Raising a lower bound with T1 and T2 operators, a few at a time: two C–H σ bonds and one lone pair of dimethylamine with its C3–H10 bond stretched to 2.30 Å, with one electron removed

Dimethylamine (C₂H₇N, SMILES CNC, with its heavy atoms numbered from the left), with its C3–H10 bond stretched from 1.09 to 2.30 Å. Bond lengths in Å: C3–H8 1.09. We keep 6 electrons in 5 localized RHF/cc-pVDZ orbitals, and freeze the other 20. Filled in the mean field: 1 = σ(C3–H10), 2 = σ(C3–H8), 3 = sp(N). Empty: 4 = σ*(C3–H8), 5 = σ*(C3–H10).

Let a_p and b_p remove an up and a down electron from orbital p, and E_pq = a_p†a_q + b_p†b_q. Then H = Σ h_pq E_pq + ½ Σ (pq|rs) (E_pq E_rs − δ_qr E_ps) is defined by these rounded integrals, with h_pq = h_qp and (pq|rs) = (qp|rs) = (rs|pq). Any others are set to zero. That can drop small repulsion integrals, apart from their mean field, which we add to h. With that and the rounding, this H is only a model of the active space. Energies are in millihartree.
h11 = −1786, h22 = −2564, h33 = −2176, h44 = −1654, h55 = −1839, h12 = −32, h13 = −55, h14 = −34, h15 = −321, h23 = −26, h24 = −166, h25 = −32, h34 = 7, h35 = 2, h45 = −34
(11|11) = 424, (11|22) = 299, (11|33) = 218, (11|44) = 294, (11|55) = 422, (22|22) = 713, (22|33) = 273, (22|44) = 640, (22|55) = 386, (33|33) = 706, (33|44) = 271, (33|55) = 262, (44|44) = 630, (44|55) = 380, (55|55) = 479
(12|12) = 14, (14|14) = 10, (15|15) = 156, (24|24) = 153, (25|25) = 26, (35|35) = 9, (45|45) = 20
(11|12) = 16, (11|15) = −32, (11|24) = 49, (11|25) = 18, (11|35) = 17, (11|45) = 8, (22|12) = −10, (22|13) = 14, (22|14) = 24, (22|15) = 128, (22|23) = −12, (22|24) = 11, (22|25) = −5, (22|34) = 14, (22|35) = 14, (33|15) = 58, (33|23) = 6, (33|24) = 32, (33|34) = −28, (33|35) = −50, (33|45) = −6, (44|12) = −10, (44|13) = 13, (44|14) = 20, (44|15) = 125, (44|23) = −10, (44|24) = −6, (44|34) = 15, (44|35) = 13, (55|12) = 14, (55|15) = 31, (55|24) = 86, (55|25) = 15, (55|35) = 19
(12|14) = 6, (12|24) = 13, (12|25) = 18, (12|45) = 12, (13|15) = 14, (14|15) = 6, (14|24) = −9, (14|25) = 11, (14|45) = 13, (15|24) = 43, (23|24) = 7, (24|25) = 7, (24|34) = −5, (24|35) = 5, (25|45) = 19

Here we take one electron away, and keep the same orbitals and geometry.

E₀ is the lowest energy of this finite-basis H for N↑ = 3 up and N↓ = 2 down electrons. Write u_p = a_p†a_p and d_p = b_p†b_p for the occupations. ⟨H⟩ is linear in the moments, the expectation values of normal-ordered products, which make up the reduced density matrices (RDMs). As H is real, we can take the state to be real, so that a product and its adjoint have the same moment. Minimizing ⟨H⟩ over all values of the moments that meet a chosen set of necessary conditions is a semidefinite program, and gives a lower bound (the variational 2-RDM method, or bootstrap).

The N-representability conditions that we impose are:
- Sum rules: ⟨(N↑ − 3)X⟩ = ⟨(N↓ − 2)X⟩ = 0, where X is 1, a_p†a_q or b_p†b_q.
- The square O†O has ⟨O†O⟩ ≥ 0 for every real combination O of the operators in a chosen basis, so that their moment matrix ⟨A†B⟩ is positive semidefinite. It has a block for each way of changing N↑ and N↓: a†a (with b†b and 1), a†b, b†a, aa, ba, bb, a†a†, a†b†, b†b†, a, b, a† and b†. Complete blocks give the P (pair), Q (hole pair) and G (particle–hole) conditions.

For a cubic operator O, the three-body terms cancel in the anticommutator {O†, O} = O†O + OO†, which we take as its square. So ⟨{O†, O}⟩ ≥ 0 is one more condition on the same moments (Erdahl). Cubic operators in the basis get blocks of their own, with entries ⟨{A†, B}⟩. The blocks are a†aa (with b†ba), b†bb (with a†ba), a†bb and b†aa, which if complete give the T2 condition, and aaa, baa, bba and bbb, which give T1. As in the T2′ condition, blocks a†aa and b†bb can also take linear operators L′ and L″, through ⟨(O + L′)†(O + L′) + (O + L″)(O + L″)†⟩ ≥ 0.

This H is small enough to diagonalize, so we do that first. To make a trial state, we take the main kets of the exact lowest state, and optimize and round their amplitudes. This trial state, which we don't normalize, gives an upper bound. In its kets, pq creates the singlet pair a_p†b_q† + a_q†b_p†, pp creates a_p†b_p†, and a lone p creates a_p†.
ψ = 1000|22 33 1⟩ − 243|11 22 3⟩ − 227|22 33 5⟩ + 128|22 35 1⟩ − 83|33 44 1⟩ + 70|22 55 3⟩ − 55|11 33 2⟩ + 55|15 22 3⟩ + 55|25 33 1⟩ + 47|24 33 1⟩ − 36|24 33 5⟩ − 28|33 55 1⟩ + 23|11 33 5⟩ + 21|11 44 3⟩ − 19|22 33 4⟩ − 19|22 55 1⟩ + 16|33 44 5⟩ + 14|33 55 2⟩ − 12|33 45 1⟩ − 12|35 44 1⟩ + 11|11 22 5⟩ + 11|11 33 4⟩ + 9|15 33 2⟩ − 8|25 33 4⟩ − 7|11 24 3⟩ − 7|44 55 3⟩ + 6|11 23 5⟩ + 6|15 24 3⟩ + 5|11 22 4⟩ − 5|13 22 4⟩ − 5|15 44 3⟩ − 5|23 44 1⟩ − 5|33 44 2⟩ + 4|11 55 3⟩ − 4|12 33 4⟩ + 4|14 25 3⟩ + 4|22 45 3⟩ − 4|23 55 1⟩ − 3|24 35 1⟩ − 2|11 34 5⟩ − 2|14 22 3⟩ − 2|15 33 4⟩ − 2|22 45 1⟩ + 2|23 44 5⟩ − 2|33 55 4⟩ + 2|44 55 1⟩ + |12 44 3⟩ + |13 25 4⟩ + |34 55 1⟩
Its energy is U ≈ −7777.097, and its correlation energy, counted from the determinant of its most occupied natural orbitals, is 20. The orbitals hold 1.00, 1.97, 1.92, 0.02 and 0.08 electrons, each rounded separately. By the gap we mean U minus the lower bound, and by a gain or loss a rise or fall of the lower bound. We also use E₀ to judge our progress and decide when to stop.

We start with every linear and quadratic operator in the basis. The bound is then −7778.114.

At each step we look for single operators or small groups that would rule out the current minimizer, and shortlist them, mainly by cheap estimates that use ψ. We try each candidate by solving again, and keep the one that raises the bound most per operator. Those that we show or work through are picked afterwards: the winner, and a sample that favours large gains and violations. Choices are made before rounding, and ties or very near ties are broken arbitrarily. Gains, losses and computed bounds follow from the rounded gaps, so a very small gain or loss shows as zero. Moments, matrix entries, weights and other diagnostics are each rounded from unrounded values, so they can disagree in the last digits, or show as zero when small. Numbers are computed in floating point unless they are called proved. Proved bounds are rounded outwards, and the windows between them come from the printed numbers, as do percentages. By the minimizer we mean the optimal moments, taken near their analytic centre if they aren't unique.

The dual solution is a certificate: it writes ⟨H⟩ as the bound plus nonnegative terms, such as weighted squares. A term's slack is its value in ψ, so the slacks add up to the gap and show where the bound, or ψ, falls short. In a tight certificate, an operator's square can therefore have a large weight only if the operator nearly annihilates ψ. A certificate's split into squares isn't unique, so squares that we quote in different places can come from different splits.

Step 1. The gap is 1.017. We try 24 candidates, and show 6.
Slack in each block or other part of the certificate, leaving out any that rounds to zero: a†a 0.59, a†b 0.13, b†a 0.02, ba 0.14, bb 0.02, a†a† 0.01, a†b† 0.11.
Terms with most slack, taking at most one from each block: the square of u1 + 0.98 d5 + 0.93 d1 − 2.51 + … with weight 92 has 0.27; the square of b4a4 − 0.6 b4a2 − 0.18 b5a1 − 0.14 b2a4 + … with weight 168 has 0.06.
Gains from some candidates: b1†a4a2, b2†a2a1, b2†a4a2 and b5†a4a2 → 0.070; b1†a4a2, b2†a5a1, b2†a4a2 and b5†a4a2 → 0.074; b1†a4a2 and b2†a4a2 → 0.024; b1†a4a2, b2†a4a2 and b5†a4a2 → 0.056; b1a4a2, b2a4a2, b4a4a2 and b5a4a2 → 0.075; b4b2a1, b4b2a2, b4b2a4 and b4b2a5 → 0.091.
A larger group can help where its members can't. So when progress is slow, we may also add many of a block's operators at once, and repeatedly drop those that the certificate needs least. Of the groups along the way that are small enough for one step (never over 14) and keep over 15% of the gain that the pruning starts with, we take the one that gains most per operator. Blocks that are hardly violated or lack fewer than four operators are left out. A dash means that the operators added gain too little to be worth pruning, or that pruning left no such group. In blocks a†aa and b†bb the pruning starts from only 64 of the missing operators.
block | lowest eigenvalue if complete | missing operators | gain from all | group left by pruning | its gain | per operator
a†aa | −0.0046 | 185 | 0.985 | – | – | –
b†bb | −0.0051 | 185 | 0.981 | – | – | –
a†bb | −0.0022 | 50 | 0.592 | a1†b4b2, a2†b2b1, a2†b5b1, a2†b3b2, a2†b5b4, a4†b3b1, a4†b4b1, a4†b3b2, a4†b5b2, a4†b4b3, a5†b3b1, a5†b3b2, a5†b4b3, a5†b5b3 | 0.092 | 0.0066
b†aa | −0.0020 | 50 | 0.720 | b1†a4a2, b2†a2a1, b2†a4a1, b2†a5a1, b2†a4a2, b2†a4a3, b3†a4a2, b3†a5a4, b4†a2a1, b4†a3a2, b5†a2a1, b5†a4a2 | 0.247 | 0.021
baa | −0.0021 | 50 | 0.887 | b4a2a1, b5a2a1, b2a4a1, b1a5a1, b5a5a1, b1a4a2, b2a4a2, b4a4a2, b5a4a2, b1a5a2, b4a5a2, b5a5a2, b1a5a4, b2a5a4 | 0.343 | 0.025
bba | −0.0022 | 50 | 0.830 | b4b1a1, b4b2a1, b4b2a2, b4b2a4, b4b2a5, b5b4a5 | 0.135 | 0.023
We keep b4a2a1, b5a2a1, b2a4a1, b1a5a1, b5a5a1, b1a4a2, b2a4a2, b4a4a2, b5a4a2, b1a5a2, b4a5a2, b5a5a2, b1a5a4 and b2a5a4.

If a square averages to −v at the minimizer, forcing it up to zero should raise the bound by about kv²/2, where k is its stiffness. A new operator often gains more than that, since it allows other squares too. One extra solve gives the stiffness of every square: 1/k = gᵀ(∇²Φ)⁻¹g, where g is the gradient of that average with respect to the independent moments, and Φ = −μ Σ log det is the interior-point solver's barrier, summed over the blocks and scalar inequalities, at the central path's point with μ = gap/200.

Step 2. The gap is 0.674. We try 29 candidates, and show 12.
Slack by part: a†a 0.32, a†b 0.07, b†a 0.03, ba 0.08, bb 0.02, a†a† 0.01, a†b† 0.06, baa 0.08.
Terms with most slack: the square of d5 + 0.83 a2†a4 + 0.81 d3 − 1.52 + … with weight 41 has 0.12; the square of b2a4a2 + 0.93 b2a5a4 + 0.59 b4a4a2 + 0.53 b1a5a1 + … with weight 61 has 0.044; the square of b4a4 − 0.28 b2a4 − 0.22 b4a5 + 0.21 b5a5 + … with weight 231 has 0.043.
The minimizer has ⟨u4⟩ = 0.0110 (0.0105 in ψ). For A = b2a4a2, B = b4a2a1, C = b5a5a4 and D = b1a5a4,
⟨{A†, A}⟩ = 1 − ⟨u2⟩ − ⟨u4⟩ − ⟨d2⟩ + ⟨u2u4⟩ + ⟨u2d2⟩ + ⟨u4d2⟩ = 0.00147
⟨{A†, B}⟩ = −⟨a1†b4†b2a4⟩ = 0.00106, ⟨{B†, B}⟩ = 1 − ⟨u1⟩ − ⟨u2⟩ − ⟨d4⟩ + ⟨u1u2⟩ + ⟨u1d4⟩ + ⟨u2d4⟩ = 0.00269
⟨{A†, C}⟩ = −⟨a2†b2†b5a5⟩ = 0.0263, ⟨{B†, C}⟩ = 0, ⟨{C†, C}⟩ = 1 − ⟨u4⟩ − ⟨u5⟩ − ⟨d5⟩ + ⟨u4u5⟩ + ⟨u4d5⟩ + ⟨u5d5⟩ = 0.91
⟨{A†, D}⟩ = −⟨a2†b2†b1a5⟩ = 0.0200, ⟨{B†, D}⟩ = 0, ⟨{C†, D}⟩ = −⟨b1†b5⟩ + ⟨u4b1†b5⟩ + ⟨u5b1†b5⟩ = −0.02, ⟨{D†, D}⟩ = 1 − ⟨u4⟩ − ⟨u5⟩ − ⟨d1⟩ + ⟨u4u5⟩ + ⟨u4d1⟩ + ⟨u5d1⟩ = 0.86
So O = A − 0.4B − 0.03C − 0.02D has ⟨{O†, O}⟩ = −0.00019, against 0.00011 in ψ.
Adding b5a5a4 would give the enlarged matrix the lowest eigenvalue −0.00056, whose eigenvector's square has stiffness 370000, which suggests a gain of 0.058. It gains 0.069.
Gains from other candidates: b1a2a1 → 0.029; b4a4a1 → 0.020; b5a4a1 → 0.058; b3a5a1 → 0.014; b4a5a1 → 0.021; b3a3a2 → 0.024; b3a4a2, b4a5a4 and b5a5a4 → 0.123; b5a4a3 → 0.027; b5a5a3 → 0.012; b3a5a4 → 0.033; b4a5a4 → 0.029.
We keep b5a5a4, which takes three electrons from σ*(C3–H8) and σ*(C3–H10).

Step 3. The gap is 0.605. We try 31 candidates, and show 7.
The minimizer has ⟨b1†b3⟩ = 0.229 (0.221 in ψ; coefficient −110 in ⟨H⟩, counting every term with this moment) and ⟨u2d3⟩ = 0.918 (0.924 in ψ). For A = b3a4a2, B = b1a4a2, C = b5a2a1 and D = b1a5a4,
⟨{A†, A}⟩ = 1 − ⟨u2⟩ − ⟨u4⟩ − ⟨d3⟩ + ⟨u2u4⟩ + ⟨u2d3⟩ + ⟨u4d3⟩ = 0.000402
⟨{A†, B}⟩ = −⟨b1†b3⟩ + ⟨u2b1†b3⟩ + ⟨u4b1†b3⟩ = −0.000692, ⟨{B†, B}⟩ = 1 − ⟨u2⟩ − ⟨u4⟩ − ⟨d1⟩ + ⟨u2u4⟩ + ⟨u2d1⟩ + ⟨u4d1⟩ = 0.00343
⟨{A†, C}⟩ = −⟨a1†b5†b3a4⟩ = 0.00114, ⟨{B†, C}⟩ = −⟨a1†b5†b1a4⟩ = 0.00027, ⟨{C†, C}⟩ = 1 − ⟨u1⟩ − ⟨u2⟩ − ⟨d5⟩ + ⟨u1u2⟩ + ⟨u1d5⟩ + ⟨u2d5⟩ = 0.0078
⟨{A†, D}⟩ = −⟨a2†b3†b1a5⟩ = −0.0040, ⟨{B†, D}⟩ = ⟨a2†a5⟩ − ⟨u4a2†a5⟩ − ⟨d1a2†a5⟩ = 0.0459, ⟨{C†, D}⟩ = 0, ⟨{D†, D}⟩ = 1 − ⟨u4⟩ − ⟨u5⟩ − ⟨d1⟩ + ⟨u4u5⟩ + ⟨u4d1⟩ + ⟨u5d1⟩ = 0.86
So O = A + 0.5B − 0.16C − 0.02D has ⟨{O†, O}⟩ = −0.000055, against 0.00046 in ψ.
Adding b3a4a2 would give eigenvalue −0.00047 and stiffness 90000, so we expect 0.010. It gains 0.016.
Other candidates:
add | lowest eigenvector of the enlarged matrix | eigenvalue −v | eigenvector's square in ψ | k | kv²/2 | gain
b4a4a1 | 0.5 b4a4a2 + 0.5 b5a4a2 − 0.4 b2a5a4 + 0.2 b4a4a1 + … | −0.00042 | 0.00017 | 220000 | 0.019 | 0.038
b4a4a1, b3a3a2, b3a5a2 | 0.8 b4a4a2 − 0.3 b5a5a2 + 0.3 b1a4a2 + 0.2 b5a4a2 + … | −0.00065 | 0.00024 | 170000 | 0.036 | 0.119
b3a3a2, b3a5a2 | 0.7 b4a4a2 + 0.5 b2a5a4 − 0.3 b5a5a2 − 0.2 b1a5a2 + … | −0.00044 | 0.00024 | 320000 | 0.031 | 0.070
b5a3a2 | 0.5 b4a4a2 − 0.4 b5a4a2 + 0.4 b2a5a4 − 0.1 b5a3a2 + … | −0.00020 | 0.00014 | 770000 | 0.015 | 0.025
b3a5a4 | 0.5 b3a5a4 − 0.4 b4a5a2 − 0.4 b4a4a2 − 0.4 b1a5a1 + … | −0.00026 | 0.00015 | 91000 | 0.003 | 0.013
b4a5a4 | 0.6 b2a5a4 − 0.5 b4a4a2 − 0.4 b2a4a1 + 0.07 b4a5a4 + … | −0.00052 | 0.00018 | 150000 | 0.020 | 0.028
We keep b4a4a1, b3a3a2 and b3a5a2.

Step 4. The gap is 0.486. We try 31 candidates, and show 8.
Terms with most slack: the square of a2†a4 + 0.81 b2†b4 + 0.4 d5 + 0.36 d3 + … with weight 198 has 0.09; the square of b2a4a2 + 0.34 b2a5a4 + 0.33 b5a5a1 − 0.3 b5a4a2 + … with weight 229 has 0.031; the square of a5†b5 + 0.79 a1†b3 − 0.46 a2†b4 + 0.37 a2†b2 + … with weight 34 has 0.021.
The minimizer has ⟨u2d3⟩ = 0.919 (0.924 in ψ). For A = b3a4a2, B = b4a2a1, C = b1a4a2 and D = b3a5a2,
⟨{A†, A}⟩ = 1 − ⟨u2⟩ − ⟨u4⟩ − ⟨d3⟩ + ⟨u2u4⟩ + ⟨u2d3⟩ + ⟨u4d3⟩ = 0.000425
⟨{A†, B}⟩ = −⟨a1†b4†b3a4⟩ = 0.00050, ⟨{B†, B}⟩ = 1 − ⟨u1⟩ − ⟨u2⟩ − ⟨d4⟩ + ⟨u1u2⟩ + ⟨u1d4⟩ + ⟨u2d4⟩ = 0.0025
⟨{A†, C}⟩ = −⟨b1†b3⟩ + ⟨u2b1†b3⟩ + ⟨u4b1†b3⟩ = −0.00049, ⟨{B†, C}⟩ = −⟨a1†b4†b1a4⟩ = 0.0001, ⟨{C†, C}⟩ = 1 − ⟨u2⟩ − ⟨u4⟩ − ⟨d1⟩ + ⟨u2u4⟩ + ⟨u2d1⟩ + ⟨u4d1⟩ = 0.0036
⟨{A†, D}⟩ = −⟨a4†a5⟩ + ⟨u2a4†a5⟩ + ⟨d3a4†a5⟩ = 0.00502, ⟨{B†, D}⟩ = −⟨a1†b4†b3a5⟩ = 0.0004, ⟨{C†, D}⟩ = ⟨a4†b1†b3a5⟩ = −0.0003, ⟨{D†, D}⟩ = 1 − ⟨u2⟩ − ⟨u5⟩ − ⟨d3⟩ + ⟨u2u5⟩ + ⟨u2d3⟩ + ⟨u5d3⟩ = 0.0603
So O = A − 0.2B + 0.1C − 0.1D has ⟨{O†, O}⟩ = −0.00012, against 0.00031 in ψ.
Adding b3a4a2 would give eigenvalue −0.00049 and stiffness 71000, so we expect 0.009. It gains 0.014.
Other candidates:
add | eigenvector | −v | in ψ | k | kv²/2 | gain
b2a2a1 | 0.4 b5a4a2 − 0.4 b1a5a1 − 0.4 b4a4a2 − 0.07 b2a2a1 + … | −0.00025 | 0.00032 | 180000 | 0.006 | 0.012
b2a5a1 | 0.5 b2a5a4 − 0.4 b2a4a1 − 0.4 b4a5a2 + 0.06 b2a5a1 + … | −0.000046 | 0.00010 | 2400000 | 0.003 | 0.007
b4a5a1 | 0.6 b4a4a2 − 0.5 b4a5a1 + 0.4 b4a5a2 − 0.3 b5a5a2 + … | −0.00024 | 0.000086 | 280000 | 0.008 | 0.021
b5a4a3 | 0.6 b2a5a4 − 0.5 b4a5a2 − 0.4 b2a4a2 + 0.2 b5a4a3 + … | −0.000095 | 0.000043 | 1000000 | 0.005 | 0.012
b1a5a3 | 0.7 b5a5a1 − 0.4 b5a4a2 − 0.3 b1a4a2 + 0.3 b1a5a3 + … | −0.00018 | 0.00011 | 550000 | 0.009 | 0.013
b4a5a4 | 0.6 b4a5a2 − 0.4 b4a4a2 + 0.3 b4a4a1 + 0.1 b4a5a4 + … | −0.00074 | 0.00017 | 110000 | 0.030 | 0.055
b4b2a1, b4b2a2, b3b2a4 | 0.8 b4b2a1 − 0.5 b4b2a2 + 0.1 b3b2a4 | −0.00028 | 0.00010 | 180000 | 0.007 | 0.008
We keep b4a5a4, which takes three electrons from σ*(C3–H8) and σ*(C3–H10). To see why b4a4a1 and b4a5a4 go together, note that (b4a4a1)†|22 33 5⟩ = (b4a5a4)†|22 33 1⟩. These kets have amplitudes −227 and 1000 in ψ, so they cancel in the adjoint of b4a4a1 + 0.23 b4a5a4. Its square averages to 0.010 in ψ, against 0.058 for b4a4a1 alone. The new certificate has b4a5a4 in the square of b4a5a2 + 0.93 b2a5a4 + 0.39 b4a4a1 − 0.29 b4a2a1 + 0.21 b4a5a4 + …, with weight 96, and its cross terms with b4a5a4 supply −12 of the coefficient −64 of ⟨a1†a2†a5a4⟩ in ⟨H⟩.

Step 5. The gap is 0.431. We try 30 candidates, and show 10.
The minimizer has ⟨d4⟩ = 0.01031 (0.01008 in ψ). For A = b4b2a1 and B = b4b2a2,
⟨{A†, A}⟩ = 1 − ⟨u1⟩ − ⟨d2⟩ − ⟨d4⟩ + ⟨u1d2⟩ + ⟨u1d4⟩ + ⟨d2d4⟩ = 0.00028
⟨{A†, B}⟩ = −⟨a1†a2⟩ + ⟨d2a1†a2⟩ + ⟨d4a1†a2⟩ = 0.00071, ⟨{B†, B}⟩ = 1 − ⟨u2⟩ − ⟨d2⟩ − ⟨d4⟩ + ⟨u2d2⟩ + ⟨u2d4⟩ + ⟨d2d4⟩ = 0.00119
So O = A − 0.5B has ⟨{O†, O}⟩ = −0.00013, against 0.00011 in ψ.
Adding b4b2a1 and b4b2a2 would give eigenvalue −0.00012 and stiffness 280000, so we expect 0.002. They gain 0.003, though neither helps alone.
Other candidates:
add | eigenvector | −v | in ψ | k | kv²/2 | gain
b2a2a1 | 0.5 b4a5a2 − 0.4 b4a2a1 − 0.4 b1a4a2 + 0.05 b2a2a1 + … | −0.00014 | 0.00017 | 450000 | 0.004 | 0.015
b1a3a1 | 0.8 b5a5a1 − 0.4 b5a4a2 + 0.3 b1a5a1 + 0.07 b1a3a1 + … | −0.00017 | 0.00012 | 690000 | 0.010 | 0.017
b2a3a2 | 0.7 b2a4a2 + 0.5 b4a4a2 − 0.3 b4a5a2 − 0.008 b2a3a2 + … | −0.000054 | 0.00011 | 3600000 | 0.005 | 0.008
b4a3a2 | 0.8 b2a4a2 − 0.4 b4a5a2 + 0.3 b4a4a2 − 0.1 b4a3a2 + … | −0.000046 | 0.00011 | 1500000 | 0.002 | 0.005
b3a4a2 | 0.7 b3a4a2 + 0.5 b4a4a2 + 0.2 b1a4a2 − 0.2 b4a2a1 + … | −0.00048 | 0.00013 | 73000 | 0.008 | 0.014
b2a5a2 | 0.8 b2a4a2 − 0.5 b4a5a2 + 0.2 b4a2a1 − 0.09 b2a5a2 + … | −0.00018 | 0.000085 | 1300000 | 0.021 | 0.034
b2a4a3 | 0.7 b4a4a2 + 0.5 b2a4a2 − 0.2 b5a5a2 + 0.1 b2a4a3 + … | −0.000068 | 0.000095 | 1700000 | 0.004 | 0.009
b4a4a3 | 0.5 b4a5a2 − 0.4 b2a4a2 − 0.4 b4a4a2 + 0.1 b4a4a3 + … | −0.00017 | 0.00010 | 1400000 | 0.020 | 0.031
b3a5a4 | 0.6 b2a5a4 + 0.6 b3a5a4 − 0.3 b1a5a1 + 0.2 b1a4a2 + … | −0.00033 | 0.00022 | 47000 | 0.003 | 0.008
We keep b2a5a2, which takes three electrons from σ(C3–H8) and σ*(C3–H10).

Step 6. The gap is 0.397. We try 29 candidates, and show 7.
Slack by part: a†a 0.163, a†b 0.040, b†a 0.015, ba 0.035, bb 0.017, a†a† 0.006, a†b† 0.038, baa 0.083.
The minimizer has ⟨u4d4⟩ = 0.00708 (0.00682 in ψ) and ⟨u5d4⟩ = 0.0024 (0.0017 in ψ). For A = a4†b4b2 and B = a5†b4b2,
⟨{A†, A}⟩ = ⟨u4⟩ − ⟨u4d2⟩ − ⟨u4d4⟩ + ⟨d2d4⟩ = 0.00028
⟨{A†, B}⟩ = ⟨a4†a5⟩ − ⟨d2a4†a5⟩ − ⟨d4a4†a5⟩ = 0.00071, ⟨{B†, B}⟩ = ⟨u5⟩ − ⟨u5d2⟩ − ⟨u5d4⟩ + ⟨d2d4⟩ = 0.00126
So O = A − 0.5B has ⟨{O†, O}⟩ = −0.00012, against 0.000078 in ψ.
Adding a4†b4b2 and a5†b4b2 would give eigenvalue −0.000094 and stiffness 460000, so we expect 0.002. They gain 0.003, though neither helps alone.
Other candidates:
add | eigenvector | −v | in ψ | k | kv²/2 | gain
b2a2a1 | 0.5 b1a4a2 + 0.5 b5a4a2 + 0.4 b4a2a1 − 0.05 b2a2a1 + … | −0.00010 | 0.00019 | 390000 | 0.002 | 0.006
b3a2a1 | 0.6 b2a5a4 − 0.5 b4a4a2 − 0.3 b4a5a2 − 0.08 b3a2a1 + … | −0.000064 | 0.00010 | 280000 | 0.001 | 0.003
b1a4a1 | 0.7 b2a5a4 − 0.4 b5a4a2 − 0.3 b1a4a2 − 0.3 b1a4a1 + … | −0.00026 | 0.000084 | 370000 | 0.013 | 0.027
b3a4a2 | 0.7 b3a4a2 + 0.5 b4a4a2 − 0.3 b4a2a1 + 0.3 b1a4a2 + … | −0.00049 | 0.00012 | 74000 | 0.009 | 0.013
b4a4a3 | 0.5 b4a4a2 − 0.4 b2a5a4 − 0.3 b4a5a2 − 0.2 b4a4a3 + … | −0.00014 | 0.000081 | 950000 | 0.009 | 0.019
b3a5a4 | 0.6 b3a5a4 + 0.6 b2a5a4 − 0.3 b1a5a1 + 0.3 b1a4a2 + … | −0.00034 | 0.00023 | 47000 | 0.003 | 0.008
We keep b1a4a1, which takes three electrons from σ(C3–H10) and σ*(C3–H8).

Step 7. The gap is 0.370. We try 29 candidates, and show 8.
The minimizer has ⟨u4d4⟩ = 0.00707 (0.00682 in ψ) and ⟨u5d4⟩ = 0.0023 (0.0017 in ψ). For A = a4†b4b2 and B = a5†b4b2,
⟨{A†, A}⟩ = ⟨u4⟩ − ⟨u4d2⟩ − ⟨u4d4⟩ + ⟨d2d4⟩ = 0.00028
⟨{A†, B}⟩ = ⟨a4†a5⟩ − ⟨d2a4†a5⟩ − ⟨d4a4†a5⟩ = 0.00073, ⟨{B†, B}⟩ = ⟨u5⟩ − ⟨u5d2⟩ − ⟨u5d4⟩ + ⟨d2d4⟩ = 0.00127
So O = A − 0.5B has ⟨{O†, O}⟩ = −0.00013, against 0.000078 in ψ.
Adding a4†b4b2 and a5†b4b2 would give eigenvalue −0.00010 and stiffness 490000, so we expect 0.002. They gain 0.004, though neither helps alone.
Other candidates:
add | eigenvector | −v | in ψ | k | kv²/2 | gain
b3a3a1 | 0.8 b5a5a1 + 0.4 b1a5a1 − 0.3 b5a4a2 + 0.021 b3a3a1 + … | −0.00024 | 0.00010 | 480000 | 0.014 | 0.016
b4a4a3 | 0.4 b4a4a2 − 0.4 b2a5a4 − 0.4 b2a4a2 − 0.2 b4a4a3 + … | −0.00012 | 0.000079 | 1100000 | 0.008 | 0.017
b4a5a1 | 0.6 b4a4a2 − 0.6 b4a5a1 + 0.4 b4a5a2 − 0.2 b5a5a2 + … | −0.00019 | 0.000087 | 350000 | 0.006 | 0.017
b3a4a2 | 0.8 b3a4a2 + 0.4 b4a4a2 + 0.3 b1a4a2 − 0.2 b4a2a1 + … | −0.00059 | 0.00012 | 65000 | 0.011 | 0.016
b1a4a3 | 0.7 b2a5a4 − 0.3 b1a4a2 + 0.3 b5a5a1 − 0.2 b1a4a3 + … | −0.000058 | 0.000071 | 610000 | 0.001 | 0.004
b3a5a3 | 0.8 b5a5a1 + 0.3 b1a5a1 − 0.3 b5a4a2 + 0.08 b3a5a3 + … | −0.00021 | 0.00011 | 510000 | 0.011 | 0.014
b3a5a4 | 0.7 b3a5a4 + 0.6 b2a5a4 − 0.3 b1a5a1 − 0.2 b1a4a1 + … | −0.00052 | 0.00020 | 42000 | 0.006 | 0.010
We keep b4a4a3, which takes three electrons from sp(N) and σ*(C3–H8). Since b4a4a3 takes an electron from the nearly empty σ*(C3–H8), and its adjoint puts an electron into the nearly full sp(N), both nearly annihilate ψ, and its square averages to only 0.021 there.

Step 8. The gap is 0.353. We try 30 candidates, and show 6.
Terms with most slack: the square of a2†a4 + 0.75 b2†b4 + 0.25 a1†a5 + 0.37 + … with weight 348 has 0.05; the square of b4a5a2 + 0.83 b2a5a4 − 0.66 b4a4a2 − 0.48 b2a4a2 + … with weight 90 has 0.022.
The minimizer has ⟨u4d4⟩ = 0.00707 (0.00682 in ψ) and ⟨u5d4⟩ = 0.0023 (0.0017 in ψ). For A = a4†b4b2 and B = a5†b4b2,
⟨{A†, A}⟩ = ⟨u4⟩ − ⟨u4d2⟩ − ⟨u4d4⟩ + ⟨d2d4⟩ = 0.00030
⟨{A†, B}⟩ = ⟨a4†a5⟩ − ⟨d2a4†a5⟩ − ⟨d4a4†a5⟩ = 0.00076, ⟨{B†, B}⟩ = ⟨u5⟩ − ⟨u5d2⟩ − ⟨u5d4⟩ + ⟨d2d4⟩ = 0.00129
So O = A − 0.5B has ⟨{O†, O}⟩ = −0.00014, against 0.000078 in ψ.
Adding a4†b4b2 and a5†b4b2 would give eigenvalue −0.00011 and stiffness 500000, so we expect 0.003. They gain 0.005, though neither helps alone.
Other candidates:
add | eigenvector | −v | in ψ | k | kv²/2 | gain
b2a3a2 | 0.6 b4a5a2 + 0.4 b2a5a4 − 0.4 b4a2a1 − 0.03 b2a3a2 + … | −0.00022 | 0.000092 | 870000 | 0.021 | 0.044
b5a3a2 | 0.7 b4a5a2 − 0.4 b2a4a1 + 0.3 b5a2a1 − 0.2 b5a3a2 + … | −0.000075 | 0.00010 | 460000 | 0.001 | 0.005
b3a4a2 | 0.7 b3a4a2 + 0.4 b4a4a2 + 0.2 b1a4a2 − 0.2 b4a5a2 + … | −0.00063 | 0.000080 | 66000 | 0.013 | 0.016
b5a5a3 | 0.7 b5a5a1 − 0.3 b5a4a2 + 0.3 b4a2a1 + 0.2 b5a5a3 + … | −0.00018 | 0.00012 | 580000 | 0.009 | 0.015
b3a5a4 | 0.7 b3a5a4 + 0.6 b2a5a4 − 0.3 b1a5a1 − 0.2 b1a4a1 + … | −0.00049 | 0.00019 | 43000 | 0.005 | 0.010
We keep b2a3a2, which takes three electrons from σ(C3–H8) and sp(N).

Step 9. The gap is 0.309. We try 30 candidates.
As a check, we then solve for each operator not yet in block baa, with these gains: b1a2a1 → 0.002; b2a2a1 → 0.011; b3a2a1 → 0.002; b1a3a1 → 0.010; b2a3a1 → 0.001; b3a3a1 → 0.017; b4a3a1 → 0.001; b5a3a1 → 0.002; b3a4a1 → 0.005; b5a4a1 → 0.004; b2a5a1 → 0.004; b3a5a1 → 0.017; b4a5a1 → 0.019; b1a3a2 → 0.001; b4a3a2 → 0.002; b5a3a2 → 0.003; b3a4a2 → 0.013; b1a4a3 → 0.004; b2a4a3 → 0.002; b3a4a3 → 0.002; b5a4a3 → 0.006; b1a5a3 → 0.008; b2a5a3 → 0.002; b3a5a3 → 0.014; b4a5a3 → 0.002; b5a5a3 → 0.009; b3a5a4 → 0.010.
The best of these is also the best of our candidates. We keep b4a5a1, which takes three electrons from σ(C3–H10), σ*(C3–H8) and σ*(C3–H10).

Step 10. The gap is 0.290. We try 30 candidates, and show 9.
add | eigenvector | −v | in ψ | k | kv²/2 | gain
a4†b4b2, a5†b4b2 | 0.9 a4†b4b2 − 0.4 a5†b4b2 | −0.00010 | 0.000062 | 560000 | 0.003 | 0.004
b1a2a1 | 0.6 b5a2a1 − 0.4 b1a2a1 + 0.3 b2a5a4 − 0.3 b4a4a2 + … | −0.00012 | 0.000055 | 150000 | 0.001 | 0.004
b1a3a1 | 0.8 b5a5a1 + 0.4 b4a2a1 + 0.2 b1a5a1 + 0.07 b1a3a1 + … | −0.00010 | 0.00010 | 490000 | 0.002 | 0.004
b5a3a1 | 0.5 b5a5a1 + 0.5 b4a2a1 − 0.4 b2a4a1 + 0.09 b5a3a1 + … | −0.000032 | 0.000059 | 1500000 | 0.001 | 0.003
b5a4a1 | 0.7 b5a4a1 + 0.4 b5a4a2 + 0.3 b2a4a1 + 0.3 b5a5a2 + … | −0.00017 | 0.000084 | 100000 | 0.001 | 0.003
b3a5a1 | 0.8 b5a5a1 + 0.4 b4a2a1 − 0.2 b2a5a4 + 0.1 b3a5a1 + … | −0.00014 | 0.000052 | 610000 | 0.006 | 0.010
b5a3a2 | 0.6 b5a2a1 + 0.4 b2a4a2 − 0.3 b2a4a1 − 0.3 b5a3a2 + … | −0.00013 | 0.00013 | 180000 | 0.002 | 0.003
b3a4a2 | 0.7 b3a4a2 + 0.5 b4a4a2 − 0.2 b4a5a2 − 0.2 b1a5a2 + … | −0.00063 | 0.000077 | 61000 | 0.012 | 0.014
b3a5a4 | 0.7 b3a5a4 + 0.5 b2a5a4 − 0.3 b1a5a1 − 0.2 b1a4a1 + … | −0.00053 | 0.00017 | 49000 | 0.007 | 0.011
We keep b3a4a2, which takes three electrons from σ(C3–H8), sp(N) and σ*(C3–H8). Since b3a4a2 takes an electron from the nearly empty σ*(C3–H8), and its adjoint puts an electron into the nearly full σ(C3–H8), both nearly annihilate ψ, and its square averages to only 0.0005 there. The new certificate has b3a4a2 in the square of b3a4a2 − 0.46 b2a4a2 + 0.46 b4a4a2 + 0.39 b1a4a2 + …, with weight 26, and its cross terms with b3a4a2 supply −20 of the coefficient −110 of ⟨b1†b3⟩ in ⟨H⟩.

Step 11. The gap is 0.276. We try 30 candidates, and show 7.
Slack by part: a†a 0.111, a†b 0.025, b†a 0.011, ba 0.027, bb 0.015, a†a† 0.005, a†b† 0.033, baa 0.049.
add | eigenvector | −v | in ψ | k | kv²/2 | gain
a4†b4b2, a5†b4b2 | 0.9 a4†b4b2 − 0.5 a5†b4b2 | −0.000095 | 0.000068 | 540000 | 0.002 | 0.004
b3a2a1 | 0.5 b4a4a2 − 0.3 b1a5a2 − 0.3 b2a5a4 + 0.1 b3a2a1 + … | −0.00012 | 0.000077 | 190000 | 0.001 | 0.005
b3a4a1 | 0.5 b1a5a1 + 0.5 b3a4a2 − 0.4 b2a5a4 − 0.1 b3a4a1 + … | −0.00011 | 0.000076 | 590000 | 0.004 | 0.007
b5a4a1 | 0.7 b5a4a1 − 0.4 b3a4a2 + 0.4 b2a4a1 + 0.3 b5a4a2 + … | −0.00021 | 0.000060 | 130000 | 0.003 | 0.005
b2a5a1 | 0.6 b2a4a1 − 0.4 b2a5a4 + 0.3 b4a4a2 − 0.05 b2a5a1 + … | −0.000031 | 0.000060 | 2700000 | 0.001 | 0.004
b5a3a2 | 0.6 b5a2a1 − 0.3 b2a4a1 − 0.3 b5a3a2 + 0.3 b2a4a2 + … | −0.00013 | 0.00010 | 170000 | 0.001 | 0.004
b3a5a4 | 0.6 b3a5a4 + 0.6 b2a5a4 − 0.2 b1a5a1 − 0.2 b1a4a1 + … | −0.00041 | 0.00014 | 56000 | 0.005 | 0.009
We keep b3a5a4, which takes three electrons from sp(N), σ*(C3–H8) and σ*(C3–H10). Note that (b3a5a4)†|11 22 3⟩ = (b1a5a4)†|22 33 1⟩. These kets have amplitudes −243 and 1000 in ψ, so they cancel in the adjoint of b3a5a4 + 0.24 b1a5a4. Its square averages to 0.0061 in ψ, against 0.056 for b3a5a4 alone. The new certificate has b3a5a4 in the square of b2a4a2 − 0.7 b2a5a4 + 0.55 b5a4a2 − 0.3 b3a5a4 + …, with weight 61.

Step 12. The gap is 0.267. We try 30 candidates, and show 6.
add | eigenvector | −v | in ψ | k | kv²/2 | gain
a4†b4b2, a5†b4b2, a5†b4b3 | 0.9 a4†b4b2 − 0.4 a5†b4b2 − 0.05 a5†b4b3 | −0.00013 | 0.000074 | 550000 | 0.005 | 0.006
b3a2a1, b3a4a1 | 0.6 b3a5a2 + 0.3 b2a5a4 − 0.3 b3a5a4 + 0.3 b3a4a1 + … | −0.00036 | 0.000056 | 94000 | 0.006 | 0.017
b5a4a1 | 0.7 b5a4a1 + 0.3 b2a4a1 − 0.3 b3a5a4 − 0.3 b3a4a2 + … | −0.00028 | 0.000048 | 130000 | 0.005 | 0.010
b3a5a1 | 0.8 b5a5a1 − 0.3 b3a5a4 + 0.3 b4a2a1 + 0.1 b3a5a1 + … | −0.00013 | 0.000065 | 450000 | 0.004 | 0.009
b1a4a3 | 0.6 b3a5a4 + 0.5 b1a4a3 + 0.4 b1a4a2 − 0.3 b3a4a2 + … | −0.00022 | 0.000092 | 180000 | 0.004 | 0.008
b5a4a3 | 0.5 b3a4a2 − 0.4 b1a4a1 − 0.4 b5a4a3 − 0.4 b5a4a2 + … | −0.00019 | 0.000064 | 290000 | 0.005 | 0.011
We keep b5a4a3, which takes three electrons from sp(N), σ*(C3–H8) and σ*(C3–H10). Note that (b5a4a3)†|22 35 1⟩ = (b5a5a4)†|22 33 1⟩. These kets have amplitudes 128 and 1000 in ψ, so they cancel in the adjoint of b5a4a3 − 0.13 b5a5a4. Its square averages to 0.0020 in ψ, against 0.015 for b5a4a3 alone. The new certificate has b5a4a3 in the square of b5a4a2 + 0.7 b4a5a2 + 0.64 b1a4a1 + 0.49 b5a4a3 + …, with weight 38, and its cross terms with b5a4a3 supply −37 of the coefficient −52 of ⟨a2†a3⟩ in ⟨H⟩.

Step 13. The gap is 0.256. We try 30 candidates, and show 9.
Terms with most slack: the square of a2†a4 + 0.83 b2†b4 + 0.41 a1†a5 + 0.54 + … with weight 304 has 0.037; the square of b2a5a4 + 0.84 b4a5a2 − 0.76 b2a4a1 + 0.68 b2a4a2 + … with weight 86 has 0.014.
add | eigenvector | −v | in ψ | k | kv²/2 | gain
a4†b4b2, a5†b4b2, a5†b4b3 | 0.9 a4†b4b2 − 0.4 a5†b4b2 − 0.05 a5†b4b3 | −0.00012 | 0.000074 | 570000 | 0.004 | 0.006
b2a2a1 | 0.5 b1a4a2 + 0.4 b2a4a1 + 0.4 b3a5a4 − 0.07 b2a2a1 + … | −0.00012 | 0.00020 | 310000 | 0.002 | 0.006
b3a3a1 | 0.9 b5a5a1 + 0.3 b4a2a1 + 0.2 b2a5a4 + 0.019 b3a3a1 + … | −0.00012 | 0.000057 | 580000 | 0.004 | 0.006
b4a3a1 | 0.5 b4a2a1 − 0.5 b4a4a2 − 0.4 b3a4a2 − 0.05 b4a3a1 + … | −0.000017 | 0.000037 | 3700000 | 0.001 | 0.001
b5a4a1 | 0.7 b5a4a1 + 0.4 b2a4a1 − 0.3 b3a5a4 + 0.3 b5a5a2 + … | −0.00025 | 0.000052 | 130000 | 0.004 | 0.007
b3a5a1 | 0.9 b5a5a1 + 0.3 b4a2a1 − 0.2 b3a5a4 + 0.1 b3a5a1 + … | −0.00011 | 0.000049 | 630000 | 0.004 | 0.008
b4a3a2 | 0.6 b4a2a1 − 0.5 b4a5a2 − 0.5 b4a3a2 − 0.3 b3a4a2 + … | −0.00013 | 0.00013 | 130000 | 0.001 | 0.003
b1a4a3 | 0.6 b3a5a4 + 0.4 b1a4a3 − 0.4 b3a4a2 − 0.3 b1a4a1 + … | −0.00023 | 0.000064 | 190000 | 0.005 | 0.010
b2a4a3 | 0.5 b2a5a4 − 0.4 b3a4a2 + 0.4 b3a5a4 + 0.3 b2a4a3 + … | −0.00011 | 0.00012 | 200000 | 0.001 | 0.004
We keep b1a4a3, which takes three electrons from σ(C3–H10), sp(N) and σ*(C3–H8). The new certificate has b1a4a3 in the square of b3a5a4 − 0.68 b2a4a2 − 0.61 b1a4a1 + 0.59 b1a4a3 + …, with weight 31.

In tables, O combines the new operators, and perhaps some already in the basis, so that its square has a negative average at the minimizer.

Steps 14 to 16, showing only what we keep:
step | gap | add | O | ⟨{O†, O}⟩ | in ψ | gain
14 | 0.246 | b3a5a1 | (no short one found with round coefficients and a sizeable violation) | – | – | 0.008
15 | 0.238 | b2a2a1 | (no short one found with round coefficients and a sizeable violation) | – | – | 0.009
16 | 0.229 | b3a4a1 | (no short one found with round coefficients and a sizeable violation) | – | – | 0.009

Step 17. The gap is 0.220. We try 39 candidates, and show 4.
Gains from some candidates: a4†b4b2 and a5†b4b2 → 0.003; b3a2a1 → 0.003; b5a4a1 → 0.005; b3a4a3 → 0.005.
We again add many operators at once and prune them. In blocks a†aa and b†bb the pruning starts from only 64 of the missing operators.
block | lowest eigenvalue if complete | missing operators | gain from all | group left by pruning | its gain | per operator
a†aa | −0.0017 | 185 | 0.188 | – | – | –
b†bb | −0.0024 | 185 | 0.185 | – | – | –
a†bb | −0.0012 | 50 | 0.114 | a1†b5b1, a1†b4b2, a1†b5b3, a2†b4b2, a2†b5b4, a3†b3b1, a3†b4b2, a4†b4b2, a4†b5b2, a4†b4b3, a5†b3b1, a5†b3b2, a5†b4b2, a5†b4b3 | 0.037 | 0.0026
b†aa | −0.00037 | 50 | 0.058 | – | – | –
baa | −0.00035 | 19 | 0.090 | b1a2a1, b2a3a1, b4a3a1, b5a3a1, b5a4a1, b4a3a2, b2a4a3, b3a4a3 | 0.047 | 0.0059
bba | −0.0012 | 50 | 0.144 | b5b1a1, b3b2a1, b4b2a1, b5b3a1, b4b2a2, b5b2a2, b4b3a2, b3b2a3, b5b3a3, b3b2a4, b5b4a4, b3b1a5, b4b2a5, b5b3a5 | 0.047 | 0.0034
We keep b1a2a1, b2a3a1, b4a3a1, b5a3a1, b5a4a1, b4a3a2, b2a4a3 and b3a4a3.

Steps 18 and 19, showing only what we keep:
step | gap | add | O | ⟨{O†, O}⟩ | in ψ | gain
18 | 0.173 | b5a3a2 | (no short one found with round coefficients and a sizeable violation) | – | – | 0.005
19 | 0.168 | b3a2a1 | (no short one found with round coefficients and a sizeable violation) | – | – | 0.005

Step 20. The gap is 0.163. We try 24 candidates, and show 6.
Slack by part: a†a 0.057, a†b 0.013, b†a 0.005, ba 0.015, bb 0.014, a†a† 0.001, a†b† 0.022, baa 0.036.
Gains from some candidates: a4†b5b2, a4†b4b3 and a4†b5b3 → 0.001; b2a5a1 → 0.003; b1a5a3 → 0.002; b5a5a3 → 0.003; b2b1a2, b5b2a2 and b4b3a2 → 0.001; b4b2a2, b5b2a2 and b4b3a2 → 0.001.
We again add many operators at once and prune them. In blocks a†aa and b†bb the pruning starts from only 64 of the missing operators.
block | lowest eigenvalue if complete | missing operators | gain from all | group left by pruning | its gain | per operator
a†aa | −0.0013 | 185 | 0.132 | – | – | –
b†bb | −0.0020 | 185 | 0.129 | – | – | –
a†bb | −0.0010 | 50 | 0.078 | a1†b4b1, a1†b4b2, a1†b5b4, a2†b4b2, a2†b4b3, a3†b4b2, a4†b4b2, a4†b5b2, a4†b4b3, a5†b4b1, a5†b4b2, a5†b5b4 | 0.026 | 0.0022
b†aa | −0.00013 | 50 | 0.028 | b1†a4a1, b1†a5a4, b2†a2a1, b2†a5a3, b2†a5a4, b3†a4a1, b3†a5a1, b3†a4a2, b3†a5a2, b3†a5a3, b3†a5a4, b4†a4a1, b4†a5a1, b4†a5a4 | 0.005 | 0.0004
baa | −0.00010 | 9 | 0.033 | b1a3a1, b3a3a1, b3a5a3, b5a5a3 | 0.017 | 0.0043
bba | −0.0010 | 50 | 0.096 | b2b1a1, b4b1a1, b5b1a1, b3b2a1, b5b2a1, b4b2a2, b5b2a2, b4b3a2, b4b2a4, b5b4a4, b2b1a5, b3b1a5, b5b1a5, b5b4a5 | 0.031 | 0.0022
We keep b1a3a1, b3a3a1, b3a5a3 and b5a5a3.

Step 21. The gap is 0.146. We try 20 candidates, and show 6.
Terms with most slack: the square of a2†a4 + 0.81 b2†b4 + 0.45 a1†a5 + 0.63 + … with weight 259 has 0.030; the square of b4b2 − 0.09 b4b3 − 0.09 b3b1 + 0.09 b5b1 + … with weight 302 has 0.008.
Gains from some candidates: a4†b3b1, a4†b5b2 and a4†b4b3 → 0.001; a4†b5b2, a4†b4b3 and a4†b5b3 → 0.002; b1a3a2 → 0.004; b1a5a3 → 0.003; b4a5a3 → 0.003; b4b2a2, b5b2a2 and b4b3a2 → 0.001.
We again add many operators at once and prune them. In blocks a†aa and b†bb the pruning starts from only 64 of the missing operators.
block | lowest eigenvalue if complete | missing operators | gain from all | group left by pruning | its gain | per operator
a†aa | −0.0014 | 185 | 0.115 | – | – | –
b†bb | −0.0021 | 185 | 0.112 | – | – | –
a†bb | −0.0010 | 50 | 0.068 | a2†b4b2, a2†b5b4, a4†b3b2, a4†b4b2, a4†b5b2, a4†b4b3, a5†b3b1, a5†b3b2, a5†b4b2, a5†b4b3, a5†b5b3 | 0.024 | 0.0022
b†aa | −0.00012 | 50 | 0.020 | – | – | –
baa | −0.000071 | 5 | 0.016 | b2a5a1, b1a5a3 | 0.008 | 0.0040
bba | −0.0011 | 50 | 0.082 | b4b2a2, b5b2a2, b4b3a2, b4b1a4, b5b4a4, b4b3a5, b5b4a5 | 0.019 | 0.0027
We keep b2a5a1 and b1a5a3.

Steps 22 and 23, showing only what we keep:
step | gap | add | O | ⟨{O†, O}⟩ | in ψ | gain
22 | 0.138 | b1a3a2 | (no short one found with round coefficients and a sizeable violation) | – | – | 0.003
23 | 0.135 | b2a5a3 | (no short one found with round coefficients and a sizeable violation) | – | – | 0.003

At steps 19 and 22 we also tried adding many operators at once and pruning them, but got no better small group. At step 11 we also tried adding many operators at once and pruning them. Along the way we also measured b5a4a1 and b3a5a4 together, which would have gained 0.019. That is more per operator than our choice, but we passed them over for gaining too little in all. With 49 operators added, the bound is −7777.229 and the gap is 0.132. We stop here to keep the program small.

To judge what completing one block would gain, we can add up kv²/2 over the negative eigenvectors that it would have at the last minimizer:
block | lowest eigenvalue | Σ kv²/2 | gain
a†aa | −0.0014 | 0.37 | 0.102
b†bb | −0.0020 | 0.27 | 0.099
a†bb | −0.0010 | 0.092 | 0.060
b†aa | −0.00010 | 0.007 | 0.013
aaa | 0 | 0 | 0.000
baa | −0.000020 | 0.001 | 0.002
bba | −0.0010 | 0.15 | 0.070
bbb | 0 | 0 | 0.000
Completing every cubic block would leave a gap of 0.026.

To see which of the first 18 choices still matter, we take each out of the final basis in turn:
operators | gain when added | loss if removed now
b4a2a1, b5a2a1, b2a4a1, b1a5a1, b5a5a1, b1a4a2, b2a4a2, b4a4a2, b5a4a2, b1a5a2, b4a5a2, b5a5a2, b1a5a4, b2a5a4 | 0.343 | 0.709
b5a5a4 | 0.069 | 0.019
b4a4a1, b3a3a2, b3a5a2 | 0.119 | 0.049
b4a5a4 | 0.055 | 0.046
b2a5a2 | 0.034 | 0.017
b1a4a1 | 0.027 | 0.016
b4a4a3 | 0.017 | 0.037
b2a3a2 | 0.044 | 0.020
b4a5a1 | 0.019 | 0.005
b3a4a2 | 0.014 | 0.003
b3a5a4 | 0.009 | 0.022
b5a4a3 | 0.011 | 0.007
b1a4a3 | 0.010 | 0.002
b3a5a1 | 0.008 | 0.008
b2a2a1 | 0.009 | 0.017
b3a4a1 | 0.009 | 0.004
b1a2a1, b2a3a1, b4a3a1, b5a3a1, b5a4a1, b4a3a2, b2a4a3, b3a4a3 | 0.047 | 0.055
b5a3a2 | 0.005 | 0.009

A cheaper search takes the candidate with the highest score per operator at each step, without trying the others. Let −v be the lowest eigenvalue that the candidate's block would have at the minimizer, and s the average in ψ of that eigenvector's square. From the same start, each score picks up to 14 operators, and stops sooner if it finds no candidate that fits. These are its picks, and the gap after each:
By the violation v: b1†a4a2 and b2†a4a2 → 0.993; b5†a4a2 → 0.961; b1†a5a2 → 0.947; b2†a5a1 → 0.929; b5†a2a1 → 0.912; b2†a5a4 → 0.905; b3†a4a2 and b3†a4a3 → 0.880; b2†a2a1 and b4†a5a4 → 0.862; b4†a4a1 → 0.847; b3†a2a1 → 0.836; b3†a5a2 → 0.829.
By the relative violation v/(v + s): b1†a4a2 and b2†a4a2 → 0.993; b5†a4a2 → 0.961; b2†a5a1 → 0.943; b5†a2a1 → 0.918; b3†a2a1 → 0.909; b2†a5a4 → 0.898; b3†a4a2 → 0.886; b3†a4a3 → 0.874; b2†a3a2 → 0.868; b5†a5a2 → 0.860; b1†a5a2 → 0.850; b1†a4a1 → 0.840; b1†a4a3 → 0.834.
By their product v²/(v + s): b1†a4a2, b1†a5a2 and b2†a4a2 → 0.971; b5†a4a2 → 0.947; b4b2a2, b4b2a4 and b4b2a5 → 0.891; b4b2a1 → 0.873; b1a4a2, b2a4a2, b4a4a2 and b5a4a2 → 0.819; b2†a5a4 → 0.804; b5†a2a1 → 0.762.
By the estimate kv²/2, capped at gap × v/(v + s): b4b2a1, b4b2a2, b4b2a4 and b4b2a5 → 0.926; b1a4a2, b2a4a2, b4a4a2 and b5a4a2 → 0.848; b5a5a1 → 0.828; b1†a4a2, b1†a5a2 and b2†a5a4 → 0.788; b5a5a4 → 0.763; b3a3a1 → 0.747.
The search above, which also added many operators at once and pruned them, left 0.674 after 14 operators.

The sum-of-squares certificate for the conditions that we chose, rounded to rational numbers and verified in exact arithmetic, proves E₀ ≥ −7777.229. These are some of its main squares:
weight | operator | slack
307 | b2a4a2 − 0.25 b4a4a2 + 0.23 b5a5a1 − 0.17 b5a5a3 + … | 0.002
245 | b4a5a2 + 0.37 b2a5a4 − 0.29 b4a2a1 − 0.23 b1a5a1 + … | 0.006
182 | b4a3a2 + 0.55 b2a4a3 + 0.34 b1a5a1 + 0.31 b5a3a1 + … | 0.005
164 | b2a5a4 − 0.41 b4a2a1 − 0.36 b2a4a1 + 0.32 b5a5a1 + … | 0.003
153 | b4a4a2 − 0.41 b5a5a2 − 0.28 b5a4a1 − 0.28 b5a5a3 + … | 0.003
130 | b4a2a1 + 0.41 b2a4a3 + 0.27 b3a5a4 + 0.17 b1a5a1 + … | 0.002

With the trial state, we have proved −7777.229 ≤ E₀ ≤ −7777.096, a window of 0.133, or 0.67% of ψ's correlation energy. Our earlier diagonalization gave E₀ ≈ −7777.122, so the lower bound is off by 0.107 and the upper by 0.026.